The best shape of cluster for the extended Hubbard model on the anisotropic triangular lattice at n = 1

Spin-½ electrons move on an infinite two-dimensional lattice. The bond vectors, in the lattice basis, are of two types:
  α (sides): (1,0), (0,1), with t = 1, V = −0.5
  β (one diagonal): (1,1), with t = 0.3, V = −0.15
Each site has six bonds.

  H = Σ_bonds [−t T_ij + V q_i q_j] + Σ_sites (U/2) q_i²,

with T_ij = Σ_σ (c†_iσ c_jσ + h.c.) and q_i = n_i − 1. Here U = 6. There is n = 1 electron per site, and e is the ground-state energy per site.

Which of these clusters of seven sites gives the highest lower bound on e? Sites are named by position, so 10 is the site at (1,0).
  (a) 00 01 12 23 34 45 56
  (b) 00 01 10 12 23 33 44
  (c) 01 02 10 11 13 14 22
  (d) 00 01 11 21 32 43 54
  (e) 00 01 11 22 33 34 43
  (f) 01 02 10 11 13 21 22
  (g) 00 01 02 10 11 12 21
  (h) 00 01 02 10 11 12 22
  (i) 00 01 10 11 12 21 22

Bounds are rounded outwards (lower ones down, upper ones up). Gaps come from the printed numbers.

Averaging a ground state over the lattice's symmetries keeps its energy and gives equivalent terms equal means. So if a cluster operator h has the same total coefficient, for each type of term, as one cell of H − μ Σ q_i, then e = ⟨h⟩, which is at least the lowest level λ of h over all sectors of particle number and Sᶻ. Each bound has its own best μ, and a cluster's means refer to a mixture of the lowest states of h with the right density. A cell has two α bonds and one β bond, so with the sites numbered as listed, equal weights are:
cluster | bonds | shape | weight of a bond (α, β) | of a site
(a) | α 12, β 23 34 45 56 67 | path | 2, 1/5 | 1/7
(b) | α 12 13 56, β 24 45 67 | path | 2/3, 1/3 | 1/7
(c) | α 12 14 34 56, β 25 47 | tree | 1/2, 1/2 | 1/7
(d) | α 12 23 34, β 13 45 56 67 | triangle, four dangling sites | 2/3, 1/4 | 1/7
(e) | α 12 23 56 57, β 13 34 45 | triangle, four dangling sites | 1/2, 1/3 | 1/7
(f) | α 12 14 34 46 67, β 25 36 47 | two triangles, three dangling sites | 2/5, 1/3 | 1/7
(g) | α 12 14 23 25 36 45 56 57, β 15 26 47 | five triangles | 1/4, 1/3 | 1/7
(h) | α 12 14 23 25 36 45 56 67, β 15 26 57 | five triangles | 1/4, 1/3 | 1/7
(i) | α 12 13 24 34 45 46 57 67, β 14 25 36 47 | six triangles | 1/4, 1/4 | 1/7

Upper bounds come from trial states. Uncorrelated sites, filled at random so as to minimize just the on-site terms, have energy 0. A Hartree–Fock state in a doubled cell (local spins up to 0.42, hardly any net spin) gives e ≤ −0.5582. Separate strips holding 5/6 of the bonds, in matrix-product states of bond dimension 120, give e ≤ −0.5546. A gap is the distance from a lower bound to −0.5582, relative to the energy 0.5582 gained over the uncorrelated sites.

Each bound is at its best μ. N lists the particle numbers in one optimal mixture, with uncertified probabilities.
cluster | equal weights | optimized weights | gap | N | seconds
(a) | −3.2263 | −2.5144 | 350% | 4 (0.073), 5 (0.101), 6 (0.016), 7 (0.622), 8 (0.025), 9 (0.087), 10 (0.049), 11 (0.024), others (0.003) | 8
(b) | −2.2065 | −1.8062 | 224% | 6 (0.094), 7 (0.812), 8 (0.094) | 2
(c) | −2.0253 | −1.5724 | 182% | 5 (0.009), 6 (0.025), 7 (0.923), 8 (0.043) | 7
(d) | −2.0804 | −1.4950 | 168% | 5 (0.124), 6 (0.051), 7 (0.579), 8 (0.194), 9 (0.052) | 7
(e) | −1.8057 | −1.5207 | 172% | 6 (0.084), 7 (0.832), 8 (0.084) | 3
(f) | −1.6141 | −1.1686 | 109% | 5 (0.01), 6 (0.11), 7 (0.76), 8 (0.12) | 10
(g) | −1.0483 | −0.8901 | 59% | 6 (0.01), 7 (0.98), 8 (0.01) | 4
(h) | −1.0511 | −0.9358 | 68% | 6 (0.01), 7 (0.98), 8 (0.01) | 4
(i) | −1.0101 | −0.8844 | 58% | 6 (0.10), 7 (0.82), 8 (0.07), 10 (0.01) | 1

Cluster (i) is best either way. Here a cluster with more bonds always gives the better optimized bound. Reweighting helps (a) most, by 0.7119.

The weights of (a), at μ = 0, round to
  h = −2 T_12 − 0.3 T_23 + 1.04 q_1² + 1.96 q_2² − q_1 q_2 − 0.15 q_2 q_3.
With 0, 1, 2, … electrons the lowest levels are about 1.85, −0.63, −2.515, −2.515, −2.515, −2.515, −2.515, −2.515, −2.515, −2.515, −2.515, −2.515, −2.515, −0.63, 1.85. The proved minimum gives e ≥ −2.5153. A separate certificate, not shown, has less rounded coefficients, and its own minimum over all particle numbers gives −2.5144.

The weights of (g), at μ = 0.44, round to
  h = −0.14 T_12 − 0.11 T_14 − 0.2 T_23 − 0.49 T_25 − 0.15 T_36 − 0.33 T_45 − 0.35 T_56 − 0.23 T_57 − 0.1 T_15 − 0.12 T_26 − 0.08 T_47 + 0.14 q_1² + 0.54 q_2² + 0.2 q_3² + 0.17 q_4² + 1.64 q_5² + 0.26 q_6² + 0.05 q_7² − 0.16 q_1 q_2 − 0.16 q_1 q_4 − 0.21 q_2 q_3 − 0.25 q_2 q_5 − 0.17 q_3 q_6 − 0.1 q_4 q_5 − 0.03 q_5 q_6 + 0.08 q_5 q_7 + 0.24 q_1 q_5 − 0.22 q_2 q_6 − 0.17 q_4 q_7 + 0.02 q_1 − 0.08 q_2 − 0.12 q_3 − 0.08 q_4 − 0.14 q_5 − 0.02 q_6 − 0.02 q_7.
The levels are about 2.29, 0.30, −0.41, −0.59, −0.75, −0.844, −0.892, −0.893, −0.890, −0.876, −0.82, −0.75, −0.65, −0.29, 1.41. The proved minimum gives e ≥ −0.8933. A separate certificate with less rounded coefficients gives −0.8901.

For (i), at μ = 0.29, h is the sum over rows of the coefficient times the average of the operators.
operators | equal share | mean at equal shares (uncertified) | optimized coefficient, rounded
T_ij on α bonds, total −2:
  T_12, T_13, T_57, T_67 | 1/2 | 0.89 | −0.53
  T_24, T_34, T_45, T_46 | 1/2 | 0.70 | −1.47
T_ij on β bonds, total −0.3:
  T_14, T_47 | 1/2 | 0.01 | −0.18
  T_25, T_36 | 1/2 | 0.02 | −0.12
q_i², total 3:
  q_1², q_7² | 2/7 | 0.17 | 0.21
  q_2², q_3², q_5², q_6² | 4/7 | 0.16 | 0.91
  q_4² | 1/7 | 0.23 | 1.88
q_i q_j on α bonds, total −1:
  q_1 q_2, q_1 q_3, q_5 q_7, q_6 q_7 | 1/2 | −0.08 | −0.83
  q_2 q_4, q_3 q_4, q_4 q_5, q_4 q_6 | 1/2 | −0.05 | −0.17
q_i q_j on β bonds, total −0.15:
  q_1 q_4, q_4 q_7 | 1/2 | −0.01 | 0.13
  q_2 q_5, q_3 q_6 | 1/2 | −0.003 | −0.28
q_i, total −0.29:
  q_1, q_7 | 2/7 | 0.02 | −0.02
  q_2, q_3, q_5, q_6 | 4/7 | −0.01 | −0.18
  q_4 | 1/7 | −0.002 | −0.09
The levels are about 2.14, −0.05, −0.66, −0.68, −0.75, −0.84, −0.888, −0.885, −0.885, −0.868, −0.883, −0.81, −0.77, −0.43, 1.56. The proved minimum gives e ≥ −0.8877. A separate certificate with less rounded coefficients gives −0.8844. Equal weights let ⟨T_12⟩ exceed ⟨T_24⟩ by 0.19, and the optimum brings both to about 0.76.

The gap 0.3262 of (i) splits among the terms of H by the difference of their uncertified means:
term | coefficient per site | mean in the bound | in the best trial state | part of the gap
T_ij on α bonds | −2 | 0.75681 | 0.51006 | 0.494
T_ij on β bonds | −0.3 | 0.10274 | 0.00000 | 0.031
q_i² | 3 | 0.20395 | 0.14301 | −0.183
q_i q_j on α bonds | −1 | −0.04705 | −0.03252 | −0.015
q_i q_j on β bonds | −0.15 | −0.00776 | −0.00206 | −0.001

Two shapes can share H, each adding its own λ. Pairing (i) with (a), (b), (c), (d), (e), (f), (g) or (h) gains nothing at this precision.

Result: −0.8844 ≤ e ≤ −0.5582, a gap of 58%. The lower bound comes from the separate certificate for cluster (i).

With U and V tripled, the optimized bounds become (a) −1.2295, (b) −0.7437, (c) −0.6127, (d) −0.5783, (e) −0.6101, (f) −0.4072, (g) −0.3013, (h) −0.3549 and (i) −0.3047, so now (g) is best.